Four bosons in a triple well, in one dimension

Four bosons (ħ = m = 1) move in the continuum on the whole line, in the potential v(x) = −5 exp(−(x + 2.5)²/0.5625) − 6 exp(−x²/0.5625) − 5 exp(−(x − 2.5)²/0.5625). They have the Gaussian repulsion w(r) = 4 exp(−4r²). E is the lowest level, and E′ the second level.

Bounds, including those on v, orbital energies and Onsager's cost, are rounded outwards (lower ones down, upper ones up). Gaps come from the printed numbers.

Cutting the line at ±8 with Neumann conditions can only lower E, and v ≥ −0.001 outside. With one, two, three or four particles out there, their repulsion dropped and the rest bounded as below, the energy is at least −10.505 − 0.001 = −10.506, −7.276 − 2 × 0.001 = −7.278, −4.038 − 3 × 0.001 = −4.041 or −4 × 0.001 = −0.004. So a lower bound for |x| < 8 holds on the whole line, up to −10.506.

Inside the cuts, orbitals 1 to 3 have energies of at least −4.038, −3.237, −3.229. Dropping w gives E ≥ −4 × 4.038 = −16.152.

Onsager: w is positive definite, so the four particles with countercharges 0.6, 0.9 and 0.6 at −2.5, 0 and 2.5 have energy ≥ 0, self-terms included. In place of their repulsion, v gains 0.6w(|x + 2.5|) + 0.9w(|x|) + 0.6w(|x − 2.5|), at a cost of ½(4 + 0.6² + 0.9² + 0.6²)w(0) + 1.08w(2.5) + 0.36w(5) ≤ 11.061. The new levels inside the cuts give E ≥ −4 × 1.954 − 11.061 = −18.877, worse than dropping w.

A preliminary trial state gives E ≤ −12.49. Bazley's inequality w ≥ P[P(w + c)⁻¹P]⁻¹P − c holds for any projection P and shift c > 0. If P keeps the orbital products with energy under the cutoff −12.49 + 6c, all others stay at or above −12.49, and a finite matrix gives the bound. Projected singly, the pairs in the orbitals (1,1,1,1), even or odd under exchange, would trade means for harmonic means:
pair | number | ⟨w⟩ | 1/⟨1/(w + 0.2)⟩ − 0.2
(1,1) even | 6 | 2.134 | 0.771
First order is about −16.152 + 6 × 2.134 ≈ −3.348. The cutoff −11.29 keeps 31 states and gives −13.750. The best trial state's main configurations in the first eight orbitals have these uncertified weights.
orbitals | energy | in that matrix's lowest state | in the best trial state
(1,1,3,3) | −2 × 4.038 − 2 × 3.229 = −14.534 | 0.4866 | 0.4656
(1,1,2,2) | −2 × 4.038 − 2 × 3.237 = −14.550 | 0.4582 | 0.4304
(1,1,1,3) | −3 × 4.038 − 3.229 = −15.343 | 0.0526 | 0.0244
(1,3,3,3) | −4.038 − 3 × 3.229 = −13.725 | 0.0009 | 0.0176
(1,2,2,3) | −4.038 − 2 × 3.237 − 3.229 = −13.741 | 0.0004 | 0.0062
all others | – | 0.0013 | 0.0558

Rayleigh–Ritz with walls at ±8 gives upper bounds, and gaps are relative to w's effect, 3.49.
c | cutoff | Neumann states | lower | upper | gap | time
0.2 | −11.29 | 31 | −13.75 | −12.40 | 39% | 30 ms
0.5 | −9.49 | 92 | −13.34 | −12.47 | 25% | 40 ms
1 | −6.49 | 314 | −12.95 | −12.63 | 9.2% | 80 ms
1.5 | −3.49 | 856 | −12.82 | −12.66 | 4.6% | 0.30 s
So −12.82 ≤ E ≤ −12.66. Removing particles in turn leaves three particles in [−10.5046, −10.5032], costing 2.1554 to 2.3168, then two particles in [−7.27583, −7.27582], costing 3.22737 to 3.22878, then one particle in [−4.03720, −4.03719], costing 3.23862 to 3.23864.

The same method encloses the other states.
state | bound without w (inside the cuts) | main orbitals and weight | lower | upper | minus E
second level | −15.351 | (1,2,2,2), 69% | −12.11 | −11.97 | [0.55, 0.85]
third level | −15.343 | (1,3,3,3), 66% | −12.03 | −11.87 | [0.63, 0.95]

Other repulsions give:
w | E | E′ − E
0.4 exp(−4r²) | [−14.958, −14.935] | [0.206, 0.244]
exp(−4r²) | [−14.104, −14.070] | [0.183, 0.278]
2 exp(−4r²) | [−13.615, −13.539] | [0.589, 0.835]
6 exp(−4r²) | [−12.34, −11.94] | [0.27, 1.03]